Temple and Schur bounds for Cu₅Mn as a fan of 4 triangles

Sites 1…5 are Cu²⁺ (s = 1/2); site 6 is Mn²⁺ (s = 5/2). H = Σ J Sᵢ·Sⱼ over 9 bonds (model values, cm⁻¹):
J = 10 on 2–6, 3–6, 4–6, 5–6
J = −10 on 1–2, 3–4, 4–5
J = 8 on 1–6
J = −8 on 2–3
Bound E(S), the lowest energy of total spin S, and find the ground state's spin.

Bounds are rounded outwards (lower ones down, upper ones up), and the terms of Schur's sum are rounded up. Errors and differences come from the printed numbers.

With S(…) summing spins, H is H₀ = −10 S₁·S₂ − 10 S(3,5)·S₄ + 10 S(1…5)·S₆ plus V = −2 S₁·S₆ − 8 S₂·S₃. If S(1,2), S(3,5), S(3,4,5) and S(1…5) have spins a, b, c and d, H₀ has Kambe's levels ε = −5 a(a+1) + 5 b(b+1) − 5 c(c+1) − 5 d(d+1) + 5 S(S+1) − 32.5. Piece by piece,
  −2 S₁·S₆ ≥ −2×(1/2)×(5/2) = −2.5
  −8 S₂·S₃ ≥ −8×(1/2)×(1/2) = −2
So V ≥ −2.5 − 2 = −4.5.

By Weyl, a sector's nth level is at least its nth ε − 4.5; ρ is this bound for n = 2. Its first Kambe state has ⟨H⟩ = η ≥ E, where each bond of V adds J × projection factors × the dot product of the groups it joins. V's squared elements w to other states follow from 6j symbols, and only nonzero ones are listed. Temple gives E ≥ η − Σw/(ρ − η) if η < ρ. The Schur complement gives E ≥ L if L < ρ and Σ w/(ε − 4.5 − L) ≤ η − L.

S = 1, 5 multiplets: (a, b, c, d) = (1, 1, 3/2, 5/2) at ε = −85, (1, 1, 3/2, 3/2) at −60, (1, 0, 1/2, 3/2) at −55, (0, 1, 3/2, 3/2) at −50, …
  η = −85 − 2×(1/5)×(−31/4) − 8×(1/2)×(1/3)×(3/2) = −83.9, and ρ = −64.5.
  To (1, 1, 3/2, 3/2) at −60: w = 2²×21/100 = 0.84
  To (0, 1, 3/2, 3/2) at −50: w = 2²×7/20 = 1.4
  Temple: E ≥ −83.9 − 2.24/19.4 ≥ −84.0155.
  Schur: L = −83.9906 works, as 0.84/19.4906 + 1.4/29.4906 ≤ 0.0431 + 0.04748 = 0.09058 ≤ 0.0906.

S = 0, 1 multiplet: (a, b, c, d) = (1, 1, 3/2, 5/2) at ε = −95.
  η = −95 − 2×(1/5)×(−35/4) − 8×(1/2)×(1/3)×(3/2) = −93.5, which is E.

Diagonalization certifies −83.988009 ≤ E(1) ≤ −83.988008. Errors from that upper end, relative to η − E ≈ −83.9 + 83.988008 = 0.088008, with Schur and Ritz keeping the lowest Kambe states exactly:
  Weyl: ≥ −89.5 (6263%)
  Temple: ≥ −84.0155 (31%)
  1 state: ≥ −83.9906 (2.9%), ≤ −83.9 (100%)
  2 states: ≥ −83.9976 (11%), ≤ −83.9315 (64%)
  3 states: ≥ −83.9971 (10%), ≤ −83.9317 (64%)
  4 states: ≥ −83.988010 (<0.01%), ≤ −83.988003 (<0.01%)
Schur's bound holds at every size, but need not rise with it.
Second-order perturbation theory, −83.9 − 0.84/25 − 1.4/35 ≈ −83.9736, is too high by 16% of η − E.

For other spins Weyl gives E(2) ≥ −69.5 from (1, 1, 3/2, 5/2), E(3) ≥ −39.5 from (1, 1, 3/2, 5/2), E(4) ≥ 0.5 from (1, 1, 3/2, 5/2), and no less for the rest. So S = 0 is lowest, by between −83.988009 + 93.5 = 9.511991 and −83.988008 + 93.5 = 9.511992 cm⁻¹.